Ten quantum particles joined as a tree with four leaves: bounds from springs

Ten distinguishable particles of mass 1 move in the one-dimensional continuum at zero total momentum. They are bonded along 1–2, 1–3, 1–6, 2–8, 3–4, 3–5, 6–7, 8–9, 9–10, and H = Σpᵢ²/2mᵢ + Σ_bonds v(r), with ħ = 1. Bound the ground-state energy E for v = √r and v = r³.

Bounds are rounded outwards (lower ones down, upper ones up), and the constants in their formulas in the safe direction. Percentages come from the printed numbers.

If the kinetic energy is at least Σap², with each p conjugate to its bond, then E is at least the sum of the lowest levels e(a) of ap² + v. The naive split divides each particle's 1/2m equally among its bonds. Any springs kr²/2 on the bonds give a split that wastes nothing: if their ground state has ⟨r²⟩ = (1/2)D on a bond, then a = kD²/2 and p = Σₗ⟨rₗ·r⟩pₗ/⟨r²⟩ (optimized Hall–Post). In the tables D, a and e are rounded down in turn, and sums count each bond of a row. For k = 1 the normal modes' z = ω² solve (z − 1)(z⁸ − 17z⁷ + 117z⁶ − 419z⁵ + 834z⁴ − 912z³ + 508z² − 124z + 10) = 0, and are 0.157, 0.328, 0.845, 1, 1.75, 2.45, 3.18, 3.58, 4.71, so Σω = ΣD ≈ 11.62.
bonds | naive a | D | a
1–2 | 1/6 + 1/4 = 5/12 | 1.234523 | 0.762023
1–3 | 1/6 + 1/6 = 1/3 | 1.203664 | 0.724403
1–6 | 1/6 + 1/4 = 5/12 | 1.250616 | 0.782020
2–8 | 1/4 + 1/4 = 1/2 | 1.276640 | 0.814904
3–4, 3–5 | 1/6 + 1/2 = 2/3 | 1.326064 | 0.879222
6–7 | 1/4 + 1/2 = 3/4 | 1.354469 | 0.917293
8–9 | 1/4 + 1/4 = 1/2 | 1.292286 | 0.835001
9–10 | 1/4 + 1/2 = 3/4 | 1.357924 | 0.921978

For v = √r, scaling gives e(a) ≥ 1.05961 a^(1/5). The best springs obey k ∝ 1/D^(3/4), solved by iteration (0.1 s) and rounded.
bond | naive e | e at k = 1 | tuned k | D | a | e
1–2 | 0.8894 | 1.00355 | 0.98 | 1.24939 | 0.76487 | 1.00430
1–3 | 0.8505 | 0.99344 | 1 | 1.21062 | 0.73280 | 0.99573
1–6 | 0.8894 | 1.00876 | 0.96 | 1.27784 | 0.78378 | 1.00921
2–8 | 0.9224 | 1.01710 | 0.94 | 1.31582 | 0.81374 | 1.01681
3–4 (×2) | 0.9770 | 1.03267 | 0.9 | 1.39494 | 0.87563 | 1.03183
6–7 | 1.0003 | 1.04147 | 0.88 | 1.44044 | 0.91294 | 1.04048
8–9 | 0.9224 | 1.02207 | 0.92 | 1.34783 | 0.83565 | 1.02223
9–10 | 1.0003 | 1.04253 | 0.87 | 1.45375 | 0.91932 | 1.04193
Summing over bonds gives E ≥ 8.4287 (naive), 9.19426 (k = 1) and 9.19435 (tuned k). Parabolas α + 0.602 kr²/2 that touch v lie above it, so envelope theory gives Σα + (1/2)Σω ≤ 6.5086 + 5.5910 × √0.602, and E ≤ 10.8466. A Gaussian with variances sD has ⟨H⟩ ≤ 1.3978/s + 7.9629 s^(1/4), so E ≤ 9.2741 at s = 0.754. Write it as exp(−ρ²/4s). Any function of this hyperradius ρ sees at most −0.62125∇² + 4.6959 √ρ in 9 dimensions, the operator that reproduces those terms, so E ≤ 9.2578. On a tree, a product of two-body ground states has no cross terms, so E ≤ 9 e(1) ≤ 9.5366, as e(1) ≤ 1.05962.
Thus 9.19435 ≤ E ≤ 9.2578. Relative to the best upper bound, the three splits fall short by 9.0%, 0.69% and 0.69%, and the envelope misses by 17%. Tuning the springs closes under 1% of the gap left at k = 1.

For v = r³, scaling gives e(a) ≥ 1.02294 a^(3/5). The best springs obey k ∝ √D, solved by iteration (0.1 s) and rounded.
bond | naive e | e at k = 1 | tuned k | D | a | e
1–2 | 0.6049 | 0.86902 | 0.96 | 1.258915 | 0.760736 | 0.86814
1–3 | 0.5291 | 0.84302 | 0.95 | 1.231891 | 0.720838 | 0.84052
1–6 | 0.6049 | 0.88263 | 0.97 | 1.269549 | 0.781701 | 0.88241
2–8 | 0.6748 | 0.90471 | 0.98 | 1.290482 | 0.816018 | 0.90546
3–4 (×2) | 0.8020 | 0.94691 | 0.99 | 1.333768 | 0.880573 | 0.94778
6–7 | 0.8607 | 0.97130 | 1 | 1.355583 | 0.918802 | 0.97226
8–9 | 0.6748 | 0.91804 | 0.98 | 1.304927 | 0.834388 | 0.91763
9–10 | 0.8607 | 0.97427 | 1 | 1.358596 | 0.922891 | 0.97485
Summing over bonds gives E ≥ 6.4139 (naive), 8.25681 (k = 1) and 8.25683 (tuned k). Parabolas α + 2.06 kr²/2 that touch v lie below it, so envelope theory gives Σα + (1/2)Σω ≥ −1.3725 + 5.7544 × √2.06, and E ≥ 6.8866. A Gaussian with variances sD has ⟨H⟩ ≤ 1.4387/s + 21.399 s^(3/2), so E ≤ 8.3029 at s = 0.289. Functions of its hyperradius see at most −0.63943∇² + 0.73336 ρ³ in 9 dimensions, so E ≤ 8.2904. On a tree, a product of two-body ground states has no cross terms, so E ≤ 9 e(1) ≤ 9.2066, as e(1) ≤ 1.02295.
Thus 8.25683 ≤ E ≤ 8.2904. Relative to the best upper bound, the three splits fall short by 23%, 0.41% and 0.40%, and the envelope misses by 17%. Tuning the springs closes under 1% of the gap left at k = 1.